Casimir bounds for Cr₄Ni₄Cu₂ as a 10-site fragment of the triangular lattice

Sites 1, 5, 6, 10 are Cr³⁺ (s = 3/2); sites 2, 4, 7, 9 are Ni²⁺ (s = 1); sites 3, 8 are Cu²⁺ (s = 1/2). H = Σ J Sᵢ·Sⱼ over 15 bonds (model values, cm⁻¹):
J = 40 on 3–4, 3–7, 4–8, 7–8
J = 12 on 1–4, 2–5, 4–5, 6–7, 6–9, 7–10
J = −10 on 1–3, 3–6, 5–8, 8–10
J = −4 on 4–7
Bound E₀, the lowest of its 82,944 energies, by splitting H into solvable pieces.

Bounds are rounded outwards (lower ones down, upper ones up). Gaps, the slack and its shares come from the printed numbers.

If H is a sum of pieces, E₀ is at least the sum of their lowest eigenvalues. S(A) sums the spins on the sites A, so S(A)² = Σ s(s+1) + 2Σ Sᵢ·Sⱼ. Two such spins of sizes a and b, coupled to c (written a ⊗ b → c), have S(A)·S(B) = [c(c+1) − a(a+1) − b(b+1)]/2. Images are under (1 10)(2 9)(3 8)(4 7)(5 6).

Minimizing each bond, E₀ ≥ −4×10×(1/2)×(3/2) − 6×12×1×(3/2 + 1) − 4×40×(1/2)×(1 + 1) − 4×1×1 = −374. That would need S₄·S(1,3,5,8) = −2×2.5 − 2×1 = −7, below its minimum −5.

A star is a site with some of its neighbours. A linear program shares the couplings among stars:
  12 S₄·S(1,3,5,8) ≥ −12×1×(4 + 1) = −60; likewise S₇·S(3,6,8,10)
  28 S₃·S(4,7) ≥ −28×(1/2)×(2 + 1) = −42; likewise S₈·S(4,7)
  −10 S₁·S₃ ≥ −10×(3/2)×(1/2) = −7.5; likewise S₈·S₁₀
  12 S₂·S₅ ≥ −12×1×(3/2 + 1) = −30; likewise S₆·S₉
  −10 S₃·S₆ ≥ −10×(1/2)×(3/2) = −7.5; likewise S₅·S₈
  −4 S₄·S₇ ≥ −4×1×1 = −4
Pairs in several pieces get their full J: 28 + 12 = 40 on 3–4, 3–7 (and pairs equivalent by symmetry). So E₀ ≥ −2×60 − 2×42 − 2×7.5 − 2×30 − 2×7.5 − 4 = −298. Triangles such as S(1,3,4)² gain nothing. Bicliques such as S(1,7)·S(3,4) gain nothing.

Any state's mean energy bounds E₀ from above. A collinear state with 2, 4, 7, 9 down satisfies every bond and gives −4×20 − 6×18 − 4×7.5 − 4 = −222. In a coupled state Sᵢ acts as gᵢS(A) (projection theorem), with g = 1 at first. Joining A to B adds the energy K times the product S(A)·S(B), where K = Σ J gᵢgⱼ over the bonds between them:
  Align S(1,5) to 3: g = 1/2.
  Align S(2,4) to 2: g = 1/2.
  Align S(3,8) to 1: g = 1/2.
  Align S(6,10) to 3: g = 1/2.
  S(6,10) with S₉, 3 ⊗ 1 → 2: product (6 − 12 − 2)/2 = −4, K = 12×(1/2) = 6, energy −24; g scales by (12 − 4)/6 = 4/3 and −1/3.
  S(3,8) with S(6,9,10), 1 ⊗ 2 → 3: product (12 − 2 − 6)/2 = 2, K = −2×10×(1/2)×(2/3) = −20/3, energy −40/3; g scales by (2 + 2)/12 = 1/3 and 2/3.
  S(3,6,8,9,10) with S₇, 3 ⊗ 1 → 2: product (6 − 12 − 2)/2 = −4, K = 2×40×(1/6) + 2×12×(4/9) = 24, energy −96; g scales by (12 − 4)/6 = 4/3 and −1/3.
  S(1,5) with S(3,6…10), 3 ⊗ 2 → 5: product (30 − 12 − 6)/2 = 6, K = −2×10×(2/9)×(1/2) = −20/9, energy −40/3; g scales by (12 + 6)/30 = 3/5 and 2/5.
  S(1,3,5…10) with S(2,4), 5 ⊗ 2 → 3: product (12 − 30 − 6)/2 = −12, K = 3×12×(3/10)×(1/2) + 2×40×(4/45)×(1/2) − 4×(−2/15)×(1/2) = 83/9, energy −332/3.
So E₀ ≤ −24 − 2×40/3 − 96 − 332/3 = −772/3, with S = 3.

method | certified E₀ | relative gap to −274.74
15 bonds | ≥ −374.00 | 36%
+ 84 stars | ≥ −298.00 | 8.5%
+ 6 triangles | ≥ −298.00 | 8.5%
+ 5 bicliques | ≥ −298.00 | 8.5%
+ mixtures of S(A)², S(B)², S(A)·S(B) (0.9 s) | ≥ −298.00 | 8.5%
SDP, ⟨O†O⟩ ≥ 0 for O linear in the spins (25 moments, <0.1 s) | ≥ −468.23 | 70%
SDP, O quadratic (515 moments, 0.3 s) | ≥ −276.37 | 0.59%
collinear | ≤ −222.00 | 19%
coupled | ≤ −257.33 | 6.3%
matrix-product state (80 multiplets kept, S = 3, 1 s) | ≤ −274.74 | 0

Uncertified ⟨Sᵢ·Sⱼ⟩, averaged over images, in the matrix-product state (coupled state in brackets): 0.67 (0.67) on 1–3, −1.74 (−1.79) on 1–4, −2.33 (−1.90) on 2–5, −0.69 (−0.60) on 3–4, 0.62 (0.67) on 3–6, −0.69 (−0.60) on 3–7, −1.57 (−1.79) on 4–5, 0.92 (0.80) on 4–7. The last split's slack, −274.74 + 298 = 23.26, divides among its pieces by how far their means in that state (from unrounded correlations) exceed their minima:
piece | mean | minimum | share with images
12 S₄·S(1,3,5,8) | −56.25 | −60 | 32%
28 S₃·S(4,7) | −38.5 | −42 | 30%
12 S₂·S₅ | −27.94 | −30 | 18%
−10 S₃·S₆ | −6.16 | −7.5 | 12%
−10 S₁·S₃ | −6.71 | −7.5 | 7%
−4 S₄·S₇ | −3.66 | −4 | 1%